Choosing N-representability conditions beyond P, Q and G: 7 electrons in 7 orbitals of ScH(CO)₂⁻

ScH(CO)₂⁻, trigonal planar at the metal. It lies in the yz plane. Bond lengths in Å: Sc–C3, Sc–C5 2.02; C3–O4 1.15. We keep 7 electrons in 7 localized ROHF/def2-SVP orbitals of the doublet, and freeze the other 44. Filled in the mean field: 1 = πx(C3–O4), 2 = π(C3–O4), 3 = π(Sc–C5). Half filled: 4 = d(Sc) + px(C3) − px(O4). Empty: 5 = π*(C3–O4), 6 = πx*(Sc–C3), 7 = π*(Sc–C5).

H = Σ h_pq E_pq + ½ Σ (pq|rs)(E_pq E_rs − δ_qr E_ps), where E_pq = a_p†a_q + b_p†b_q, and a and b annihilate up and down electrons. Our bounds are for this finite model, defined by these rounded integrals, with h_pq = h_qp, (pq|rs) = (qp|rs) = (rs|pq) and all others zero. Repulsion integrals under 8 were replaced by their mean field. All energies are in millihartree.
h11 = −2866, h22 = −2853, h33 = −1338, h44 = −1937, h55 = −2160, h66 = −1429, h77 = −984, h14 = 223, h16 = −62, h23 = 104, h25 = 243, h27 = −45, h35 = 193, h37 = −111, h46 = 284, h57 = 12
(11|11) = 637, (11|22) = 579, (11|33) = 163, (11|44) = 390, (11|55) = 470, (11|66) = 256, (11|77) = 155, (22|22) = 629, (22|33) = 166, (22|44) = 366, (22|55) = 499, (22|66) = 247, (22|77) = 157, (33|33) = 359, (33|44) = 219, (33|55) = 213, (33|66) = 305, (33|77) = 366, (44|44) = 383, (44|55) = 397, (44|66) = 323, (44|77) = 224, (55|55) = 536, (55|66) = 305, (55|77) = 207, (66|66) = 480, (66|77) = 361, (77|77) = 428
(12|12) = 27, (14|14) = 88, (15|15) = 13, (16|16) = 26, (24|24) = 8, (25|25) = 129, (35|35) = 23, (37|37) = 98, (45|45) = 14, (46|46) = 70, (57|57) = 13, (67|67) = 10
(11|14) = −108, (11|16) = 31, (11|23) = −17, (11|25) = −100, (11|27) = 12, (11|35) = −49, (11|37) = 22, (11|46) = −108, (11|57) = 8, (22|14) = −92, (22|16) = 26, (22|23) = −18, (22|25) = −115, (22|27) = 13, (22|35) = −52, (22|37) = 21, (22|46) = −96, (33|14) = 23, (33|23) = 12, (33|25) = 29, (33|35) = 34, (33|37) = −19, (33|46) = 40, (44|14) = 15, (44|16) = −16, (44|23) = −17, (44|25) = 15, (44|27) = 8, (44|35) = −36, (44|37) = 45, (44|46) = −45, (44|57) = 16, (55|16) = −19, (55|23) = −28, (55|25) = 16, (55|27) = 11, (55|35) = −62, (55|37) = 30, (55|46) = −87, (55|57) = 14, (66|14) = 33, (66|16) = −11, (66|25) = 34, (66|27) = 8, (66|35) = 8, (66|37) = 93, (66|46) = 58, (66|57) = 37, (77|14) = 25, (77|23) = 14, (77|25) = 28, (77|35) = 42, (77|46) = 63
(12|15) = −8, (12|24) = −8, (12|45) = 13, (14|16) = −44, (14|25) = 86, (14|37) = 8, (14|46) = 10, (15|24) = 10, (16|25) = −45, (16|46) = 8, (23|25) = −11, (23|35) = 10, (23|46) = 10, (25|35) = −10, (27|37) = 9, (35|37) = −10, (35|46) = 27, (37|46) = 23, (37|57) = 32, (45|56) = −8, (46|57) = 8

How cheaply can we bound the energy E of the lowest doublet to within 4? The variational 2-RDM (two-electron reduced density matrix) lower bound, or bootstrap, is a semidefinite program. Its unknowns are the one- and two-body moments (expectation values), and it minimizes ⟨H⟩ under conditions that the true state meets. The moments that it finds, the minimizer, need not be those of any state. They can be taken real, and averaged over spin rotations and the changes of orbitals' signs that leave H unchanged. For an open shell, averaging over rotations makes the program smaller but the bound weaker. We start with the sum rules ⟨N⟩ = 7, ⟨E_pq N⟩ = 7⟨E_pq⟩ and ⟨S²⟩ = ¾, and with ⟨O†O⟩ ≥ 0 for every O that removes two electrons (the P condition), adds two (Q) or moves one (G). At each step we try further conditions, going on to larger ones, up to a limit, if none gains much. We shortlist them by their results, and from that list keep the cheapest that meets the target, or else the cheapest that gains at least two thirds as much as the best.

For orbital 1, say, α1 = a1†a1, β1 = b1†b1, α1′ = 1 − α1, n1 = E11, m1 = 2 − n1, S1 is its spin, and s1 and d1 project on single and double occupation. A configuration lists the number of electrons in each orbital. The upper bound comes from a truncated configuration-interaction (CI) trial state, here multireference CISD (up to two electrons moved from 2221000 or 2201002), at −9046.38. Its main configurations, with their weights rounded down, are 2221000 93.8%, 2201002 1.7%, 2021200 1.0%, 1122100 0.89%, 2210110 0.77%, 1121110 0.32%. We build several such states with the help of full CI, which is affordable here, and pick one with a small error. Full CI also guides the search, by showing how much is left to gain. Numbers are computed in floating point unless they are called proved. Proved bounds are rounded outwards. Unproved energies and gains can be off by 1 in their last digit, as we round them so that they add up. Working uses the printed numbers, an expectation value given without working uses the unrounded moments, and a 0 may be a small number rounded.

Step 1. P, Q and G give −9059.10, which leaves a gap of 12.72. We show a few of the moments, rounded, in units of 10⁻⁴. We mostly pick ones that differ a lot from the trial state's, or that a test below depends on.
moment | meaning | trial state | minimizer
d5 | π*(C3–O4) doubly occupied | 119 | 197
d6 | πx*(Sc–C3) doubly occupied | 3 | 72
m1n6 | holes in πx(C3–O4) times electrons in πx*(Sc–C3) | 66 | 255
m3n5 | holes in π(Sc–C5) times electrons in π*(C3–O4) | 158 | 847
S3·S5 | spin correlation of π(Sc–C5) and π*(C3–O4) | −62 | −137
S4·S6 | spin correlation of orbital 4 and πx*(Sc–C3) | −5 | −143
E64 | an electron from orbital 4 to πx*(Sc–C3) | 488 | 995
Against the trial state, the minimizer changes the terms of H that move no electrons by +29.0. Among the others, it saves most on moving an electron from orbital 4 to πx*(Sc–C3) (−6.2), then two electrons from π(Sc–C5) and orbital 4 to π*(C3–O4) and πx*(Sc–C3) (−5.5), then two electrons from πx(C3–O4) and π(C3–O4) to orbital 4 and π*(C3–O4) (−4.4).

Erdahl's T1 condition is ⟨O†O + OO†⟩ ≥ 0 for any sum O of products of three annihilators. The three-body terms cancel. T2 is like T1, but for products of a creator followed by two annihilators. The negative eigenvalues of the whole T1 matrix, over spin orbitals, add up to −3377 in those units, with most weight on products of the orbitals 235 (9%), 146 (8%), 256 (6%) and 246 (5%). Those of T2 add up to −15771, led by 7†35 (3%), 5†35 (3%), 3†35 (2%) and 5†25 (2%).

To find the numbered tests, we scan thousands of simple inequalities at the minimizer, and pick a few that it breaks, favouring short ones with a large estimated gain.

(1) This tests the amplitude for moving an electron from orbital 4 to πx*(Sc–C3) with the T2 operators u = b6†a4a6, v = b1†a1a4 and w = b4†a4a6, writing (u,v) for ⟨u†v + vu†⟩.
(u,u) = ⟨α4α6β6′ + α4′α6′β6⟩ = ⟨β6 + α4α6 − α4β6 − α6β6⟩ = 198 + 1 − 96 − 72 = 31
(v,v) = ⟨α1β1′α4 + α1′β1α4′⟩ = ⟨α1′ − α1′β1′ − α1′α4 + β1′α4⟩ = 142 − 64 − 113 + 106 = 71
(w,w) = ⟨α4β4′α6 + α4′β4α6′⟩ = ⟨β4 − α4β4 + α4α6 − β4α6⟩ = 5015 − 203 + 1 − 96 = 4717
(u,v) = ⟨a1†b6†b1a6⟩ = 36
(u,w) = ⟨b6†b4 − b6†b4α4 − b6†b4α6⟩ = 498 − 13 − (−35) = 520
(v,w) = ⟨a6†b1†b4a1⟩ = −16
For O = 9u − 3v − w, (O,O) = 81(31) + 9(71) + 4717 − 54(36) − 18(520) + 6(−16) = −3533, which is impossible. The trial state gives 6274.

(2) X = α4 + α6 − α1′ takes integer values, so X(X − 1) ≥ 0.
⟨½X(X − 1)⟩ = ⟨α1′ − α1′α4 − α1′α6 + α4α6⟩ = 142 − 113 − 82 + 1 = −52, which is impossible. The trial state gives 0.7.

(3) The spin of π*(C3–O4) can't pair fully with π(C3–O4) and π(Sc–C5) at once. They have spin j ≤ 1, and its product with a spin ½ is at least −(j + 1)/2. So S5·(S2 + S3) ≥ −s5.
⟨s5 + S2·S5 + S3·S5⟩ = 227 + (−123) + (−137) = −33, which is impossible. The trial state gives 82. Mixing in 33/115 ≈ 29% of the trial state would repair it, so alone it can close at most that much of the gap.

T2′ extends T2 by letting each of its two squares add its own single annihilators, on any of the same orbitals, to O. Braces limit O to some orbitals. Three sets in braces give the orbitals for each of O's three factors. Doublet or quartet limits O to that spin. We can ask that a few orbitals have a positive reduced density matrix, with only the electron numbers and spins that the other orbitals can complete. Its higher moments are new unknowns, shared with any other condition on those orbitals.
A condition's cost is its number of Lagrange multipliers: one for an equation or inequality, and r(r + 1)/2 for each spin block with r rows, which makes 3724 for P, Q and G. Its least eigenvalue is that of its matrix at the current minimizer, in the moments' units, with a row for each distinct product of operators. Its gain is the rise in the bound when we add it and solve again. A density matrix has a row for each allowed state. Higher moments are chosen to make the least eigenvalue as large as possible, even where kept conditions share them.
To search for good orbitals for a type of condition, we estimate the gains of many choices, solve with up to three of the most promising, and list the best. Other candidates may just take the orbitals of a numbered test. In all we solve with 19 conditions, and list 10.
condition | cost | least eigenvalue | gain
(3) alone | 1 | – | 0.06
(2) for every choice of orbitals | 35 | – | 1.01
T2′ on {4,6} | 81 | −27 | 0.09
T2 on {3,5,7}†{2}{3,5} | 99 | −55 | 0.25
density matrix of {1,4,6} | 105 | −3.9 | 1.34
(3) for every choice of orbitals | 105 | – | 0.06
(1) for every choice of orbitals | 210 | – | 0.26
density matrices of all pairs | 315 | −18 | 0.19
T1 on {1,2}{4,5}{3,4,5,6} | 355 | −60 | 1.76
doublet T2 on {2,3,5,7}†{3,7}{5,7} | 406 | −90 | 0.46
We keep the density matrix of {1,4,6}, and the gap falls to 11.38.

Step 2.
moment | meaning | trial state | minimizer
m2m3 | holes in π(C3–O4) times holes in π(Sc–C5) | 21 | 534
m2n5 | holes in π(C3–O4) times electrons in π*(C3–O4) | 597 | 834
m3n5 | holes in π(Sc–C5) times electrons in π*(C3–O4) | 158 | 861
S2·S3 | spin correlation of π(C3–O4) and π(Sc–C5) | −5 | 61
E53E64 | electrons from π(Sc–C5) to π*(C3–O4) and from orbital 4 to πx*(Sc–C3) | −1207 | −2170

The negative eigenvalues of T1 add up to −3445, led by 235 (10%), 256 (8%), 245 (5%) and 246 (5%). Those of T2 add up to −16033, led by 7†35 (3%), 5†35 (3%), 3†35 (3%) and 5†26 (2%).

(4) X = α2′ + α3′ − α5 takes integer values, so X(X − 1) ≥ 0.
⟨½X(X − 1)⟩ = ⟨α5 + α2′α3′ − α2′α5 − α3′α5⟩ = 310 + 154 − 250 − 255 = −41, which is impossible. The trial state gives 2.2.

(5) This tests the spins and occupations of π(C3–O4), π(Sc–C5) and π*(C3–O4) with the T2 operators u = b2†a2a5, v = b3†a3a5 and w = b7†a5a7.
(u,u) = ⟨α2β2′α5 + α2′β2α5′⟩ = ⟨α2′ − α2′β2′ − α2′α5 + β2′α5⟩ = 254 − 152 − 250 + 167 = 19
(v,v) = ⟨α3β3′α5 + α3′β3α5′⟩ = ⟨α3′ − α3′β3′ − α3′α5 + β3′α5⟩ = 343 − 256 − 255 + 175 = 7
(w,w) = ⟨α5α7β7′ + α5′α7′β7⟩ = ⟨β7 + α5α7 − α5β7 − α7β7⟩ = 237 + 129 − 130 − 199 = 37
(u,v) = ⟨−a2†b3†b2a3⟩ = 41
(u,w) = ⟨a2†b7†b2a7⟩ = −12
(v,w) = ⟨a3†b7†b3a7⟩ = 22
For O = 2u − 2v + w, (O,O) = 4(19) + 4(7) + 37 − 8(41) + 4(−12) − 4(22) = −323, which is impossible. The trial state gives 74. So alone it can close at most 323/397 ≈ 81% of the gap.

We solve with 17 conditions, and list 10.
condition | cost | least eigenvalue | gain
(5) alone | 1 | – | 0.07
(4) for every choice of orbitals | 35 | – | 0.19
T2′ on {2,3} | 81 | −57 | 0.05
doublet T2 on {3,7}†{2}{2,3,5,7} | 105 | −59 | 0.19
density matrix of {3,5,7} | 105 | −11 | 1.29
T2 on {2,3,7}†{5}{2,3,7} | 216 | −66 | 0.30
quartet T2 on {2,3,5,7} | 300 | −98 | 1.66
density matrices of all pairs | 315 | −16 | 0.09
T1 on {1,2}{4,5}{3,4,5,6} | 355 | −68 | 0.99
T2 on {2,3,5,7}†{2}{3,5,7} | 378 | −74 | 0.71
We keep the density matrix of {3,5,7}, and the gap falls to 10.09.

Step 3.
moment | meaning | trial state | minimizer
d5 | π*(C3–O4) doubly occupied | 119 | 178
m2m3 | holes in π(C3–O4) times holes in π(Sc–C5) | 21 | 452
S3·S5 | spin correlation of π(Sc–C5) and π*(C3–O4) | −62 | −149
S4·S6 | spin correlation of orbital 4 and πx*(Sc–C3) | −5 | −125
E64 | an electron from orbital 4 to πx*(Sc–C3) | 488 | 930

The negative eigenvalues of T1 add up to −2327, led by 256 (12%), 246 (9%), 347 (7%) and 245 (6%). Those of T2 add up to −10101, led by 3†25 (5%), 5†26 (4%), 5†35 (3%) and 5†25 (3%).

(6) This tests the amplitude for moving two electrons from π(Sc–C5) to π*(C3–O4) and π*(Sc–C5) with the T2 operators u = b5†a3a5, v = b2†a2a3 and w = b3†a5a7.
(u,u) = ⟨α3α5β5′ + α3′α5′β5⟩ = ⟨α5 − α3′α5 + α3′β5 − α5β5⟩ = 305 − 188 + 89 − 178 = 28
(v,v) = ⟨α2β2′α3 + α2′β2α3′⟩ = ⟨β2′ − α2′β2′ + α2′α3′ − β2′α3′⟩ = 249 − 146 + 133 − 93 = 143
(w,w) = ⟨β3′α5α7 + β3α5′α7′⟩ = ⟨1 − β3′ − α5 − α7 + β3′α5 + β3′α7 + α5α7⟩ = 10000 − 394 − 305 − 231 + 89 + 209 + 20 = 9388
(u,v) = ⟨a2†b5†b2a5⟩ = 82
(u,w) = ⟨a7†b5†b3a3⟩ = 409
(v,w) = 0
For O = 20u − 10v − w, (O,O) = 400(28) + 100(143) + 9388 − 400(82) − 40(409) + 20(0) = −14272, which is impossible. The trial state gives 10344. So alone it can close at most 14272/24616 ≈ 58% of the gap.

We solve with 21 conditions, and list 11.
condition | cost | least eigenvalue | gain
(6) alone | 1 | – | 0.30
T1 on {2}{4,6}{2,3,5} | 65 | −64 | 0.50
T2′ on {2,3} | 81 | −34 | 0.02
density matrix of {2,3,5} | 105 | −5.2 | 0.85
quartet T2 on {2,5,7}†{2,5,6}{3,5,6} | 171 | −28 | 0.27
quartet T2 on {2,3,5,7} | 300 | −48 | 0.84
T2 on {2,3,5}†{2,5}{3,7} | 378 | −36 | 0.36
T2′ on {2,3,5} | 606 | −59 | 0.28
T2 on {2,3,5}†{3,7}{2,5,7} | 681 | −37 | 0.42
T1 on {2,3,4,5,6} | 875 | −69 | 0.77
density matrix of {2,3,5,7} | 943 | −1.8 | 1.94
We keep the density matrix of {2,3,5,7}, and the gap falls to 8.15.

Step 4.
moment | meaning | trial state | minimizer
n6 | electrons in πx*(Sc–C3) | 179 | 337
S4·S6 | spin correlation of orbital 4 and πx*(Sc–C3) | −5 | −88
S4·S7 | spin correlation of orbital 4 and π*(Sc–C5) | 0 | −65
E64 | an electron from orbital 4 to πx*(Sc–C3) | 488 | 826
E51E42 | electrons from πx(C3–O4) to π*(C3–O4) and from π(C3–O4) to orbital 4 | 489 | 225
Against the trial state, the minimizer changes the terms of H that move no electrons by +21.1. Among the others, it saves most on moving an electron from orbital 4 to πx*(Sc–C3) (−4.6), then two electrons from πx(C3–O4) and π(C3–O4) to orbital 4 and π*(C3–O4) (−3.3), then an electron from π(C3–O4) to π*(C3–O4) (−3.3).

The negative eigenvalues of T1 add up to −1290, led by 245 (10%), 156 (7%), 256 (7%) and 136 (7%). Those of T2 add up to −5105, led by 5†36 (4%), 5†26 (4%), 6†56 (3%) and 5†16 (3%).

We solve with 29 conditions, and list 12. From a long list like this one we also drop some at random, but never the best of all.
condition | cost | least eigenvalue | gain
density matrix of {2,3,5} | 105 | 0.09 | 0.00
T1 on {2,4,5,6} | 220 | −62 | 0.24
T2 on {2,3,5}†{1,4,6}{1,4,6} | 423 | −70 | 0.41
T2′ on {2,4,5} | 606 | −43 | 0.05
T1 on {1,2,5}{1,4,5}{1,2,4,6} | 650 | −71 | 0.60
density matrix of {1,2,4,5} | 943 | −1.7 | 0.89
density matrices of {1,2,4,5} and {3,4,5,6} | 1886 | −2.0 | 1.55
T2 on {2,3,4,5}†{4,5}{1,2,4,6} | 2236 | −67 | 0.34
T1 on {1,2,3,4,5,6} | 2695 | −80 | 1.34
quartet T2 on {2,3,4,5,7}†{1,3,4,5,6,7}{2,3,4,5,6,7} | 5565 | −45 | 0.36
all of T1 | 6958 | −83 | 1.70
T2′ on {1,2,3,4,5,6}†{1,2,4,5}{1,4,5,6} | 13155 | −93 | 2.51
The last addition has cut the gain of the density matrix of {2,3,5} from 0.85 to 0.00. We keep all of T1, and the gap falls to 6.45.

Step 5.
moment | meaning | trial state | minimizer
m3 | holes in π(Sc–C5) | 511 | 658
n5 | electrons in π*(C3–O4) | 486 | 624
n6 | electrons in πx*(Sc–C3) | 179 | 294
E52 | an electron from π(C3–O4) to π*(C3–O4) | 479 | 330
E51E42 | electrons from πx(C3–O4) to π*(C3–O4) and from π(C3–O4) to orbital 4 | 489 | 315

The negative eigenvalues of T2 add up to −1383, led by 5†36 (8%), 5†26 (6%), 3†25 (5%) and 6†55 (4%).

condition | cost | least eigenvalue | gain
T2 on {1,3,4,6}†{1,4,5}{2,4,5,6} | 3906 | −5.3 | 0.00
T2′ on {1,2,3,4,5,6}†{1,2,4,5}{1,4,5,6} | 13155 | −34 | 1.13
doublet T2 on {2,3,4,5,6}†{3,5,6}{1,2,3,4,5,6,7} | 13695 | −26 | 0.24
T2′ on {1,2,3,4,5,6} | 30201 | −60 | 1.83
T2′ on {1,2,4,5,6,7}†{3,4,5,6}{1,2,3,4,5,6,7} | 38271 | −57 | 2.11
doublet T2 on {1,2,3,4,5,6,7}†{1,2,3,5}{1,2,3,4,5,6,7} | 39340 | −45 | 1.41
We keep T2′ on {1,2,3,4,5,6}, and the gap falls to 4.62.

Step 6.
moment | meaning | trial state | minimizer
n5 | electrons in π*(C3–O4) | 486 | 609
n6 | electrons in πx*(Sc–C3) | 179 | 274
s4 | orbital 4 singly occupied | 9762 | 9677
E52 | an electron from π(C3–O4) to π*(C3–O4) | 479 | 349
E41E52 | electrons from πx(C3–O4) to orbital 4 and from π(C3–O4) to π*(C3–O4) | −1329 | −1464

The negative eigenvalues of T2 add up to −304, led by 7†37 (7%), 5†36 (7%), 4†37 (6%) and 5†37 (5%).

condition | cost | least eigenvalue | gain
T2′ on {3,4,5,6,7} | 10455 | −9.6 | 0.10
quartet T2 | 10878 | −4.0 | 0.02
doublet T2 on {2,3,4,5,6,7}†{2,3,5}{1,2,3,4,5,6,7} | 19701 | −11 | 0.22
T2′ on {1,2,4,5,6,7}†{3,4,5,6}{1,2,3,4,5,6,7} | 38271 | −12 | 0.54
We keep T2′ on {1,2,4,5,6,7}†{3,4,5,6}{1,2,3,4,5,6,7}, and the gap falls to 4.08.

We stop here, as the conditions have grown too costly.

These six additions cost 76583, and fall short of the target. Leaving out each addition in turn would lose 0.00, 0.00, 0.04, 0.07, 0.26 and 0.54. For comparison, P, Q and G would leave 7.92 with all of T1 at a cost of 6958, or 3.43 with all of T2′ at a cost of 74781.

For the member of the multiplet with Sz = S, which S₊ annihilates, instead of the average over rotations, P, Q and G alone would cost 10675 and leave an energy gap of 7.76.

For the conditions that we kept, the Lagrange multipliers write H as a constant plus terms with nonnegative expectation values (a sum-of-squares certificate, too long to print). Rounding them and the trial state, checking in exact arithmetic and rounding the result outwards proves −9050.46 ≤ E ≤ −9046.38.
Evaluating the certificate in the trial state shows where the remaining gap is, rounded so as to add up: 0.04 in P, 0.23 in Q, 0.94 in G, 0.25 in the density matrix of {2,3,5,7}, 0.09 in all of T1, 1.37 in T2′ on {1,2,3,4,5,6} and 1.16 in T2′ on {1,2,4,5,6,7}†{3,4,5,6}{1,2,3,4,5,6,7}. The other conditions have under 0.01 each. Full CI gives −9049.12, so 2.74 of the gap is the trial state's own error.